Bound states of a waveguide link with two leads

· · · ← A ·
· · · · B C
· · · D E ·
· F G H I ·
← J · K L ·

The lettered columns are 2, 2, 2, 1 and 2 wide, and the rows, from the top, 1, 1, 1, 1 and 2 high. Each arrow continues its row or column to infinity. With hard walls, bound the eigenvalues λₙ of −∇² below the continuum.

Bounds are rounded outwards (lower ones down, upper ones up). Gaps and binding energies come from the printed numbers.

The leads are 1 and 2 wide, so the continuum's edge is π²/4 = 2.467401. Hersch's method gives each shared border its own number p, and adds p∫ψ² over that border to the energy on one side and −p∫ψ² on the other, which changes nothing in total. Each piece then separates into intervals with these Robin coefficients at their ends (∞ at walls), and λ₁ is at least the lowest piece's level. The table gives each interval's two coefficients and its ground state, with rounded constants and coordinates measured within the piece, and adds up the exact levels, each rounded down.

piece | x ends: ground state | y ends: ground state | level ≥
A | (2.87, ∞): sin(2.44(1−x)) | (−2.14, ∞): sinh(2.07(1−y)) | 5.941 − 4.299 = 1.642
B | (∞, 2.87): sin(2.44x) | (−2.08, 2.14): sinh(2.08(1−y) + 2.1) | 5.941 − 4.323 = 1.618
C | (−2.87, ∞): sinh(2.87(2−x)) | (∞, ∞): sin(πy) | −8.237 + 9.869 = 1.632
D | (∞, 0.46): sin(1.00x) | (−0.79, ∞): sin(0.777(1−y)) | 1.001 + 0.604 = 1.605
E | (−0.46, ∞): sin(1.21(1−x)) | (−0.6, 2.08): sin(0.393(1−y) + 0.19) | 1.455 + 0.154 = 1.609
F | (∞, −1.18): sinh(1.16x) | (0.25, ∞): sin(1.72(1−y)) | −1.340 + 2.942 = 1.602
G | (1.18, −2.87): cosh(2.87x + 0.44) | (∞, ∞): sin(πy) | −8.238 + 9.869 = 1.631
H | (2.87, 0.59): sin(0.917x + 0.31) | (0.13, 0.79): cos(0.879y − 0.15) | 0.840 + 0.772 = 1.612
I | (−0.59, ∞): sin(1.06(1−x)) | (−0.01, 0.6): cos(0.697y + 0.014) | 1.133 + 0.485 = 1.618
J | (0.93, ∞): sin(1.13(2−x)) | (∞, −0.25): sin(0.583y) | 1.276 + 0.339 = 1.615
K | (∞, 0.65): sin(1.06x) | (∞, −0.13): sin(0.693y) | 1.124 + 0.479 = 1.603
L | (−0.65, ∞): sin(0.990(1−x)) | (∞, 0.01): sin(0.792y) | 0.979 + 0.626 = 1.605

The lead at J, with p = −0.93, has π²/4 − 0.93² ≥ 1.602 and the lead at A, with p = −2.87, has π² − 2.87² ≥ 1.632. So λ₁ ≥ 1.602.

Cutting off a lead 1.5 widths down with a Robin wall of coefficient κ leaves a tail that costs at least its threshold minus κ². So λₙ is at least the smaller of that and the cut region's n-th level, which finite elements bound by Lehmann–Goerisch. The same functions, with tails that decay at the rate κ, give upper bounds. Binding is the edge minus the upper bound.

n | widest lead's κ | lower | upper | binding/edge | gap/binding
1 | 0.9034 | 1.65104 | 1.65105 | 33.1% | 0.0012%
2 | 0.2481 | 2.40572 | 2.40578 | 2.50% | 0.097%

Neumann cuts at the arrows' tails (Robin ones in narrower leads) leave level 3 at or above 3.488, so exactly two levels lie below the edge. The maps give the trial probabilities in percent (uncertified), with the sign of ψ, or ± where both signs matter.

n = 1, with under 1% in the leads:
 ·  ·  · <1  ·
 ·  ·  · <1 <1
 ·  ·  8  2  ·
<1 <1 35  8  ·
<1  · 38  9  ·

n = 2, with 54% in the leads:
  ·   ·   ·  <1   ·
  ·   ·   ·  <1  <1
  ·   ·  <1  <1   ·
 +5  <1  <1  <1   ·
+41   ·  <1  <1   ·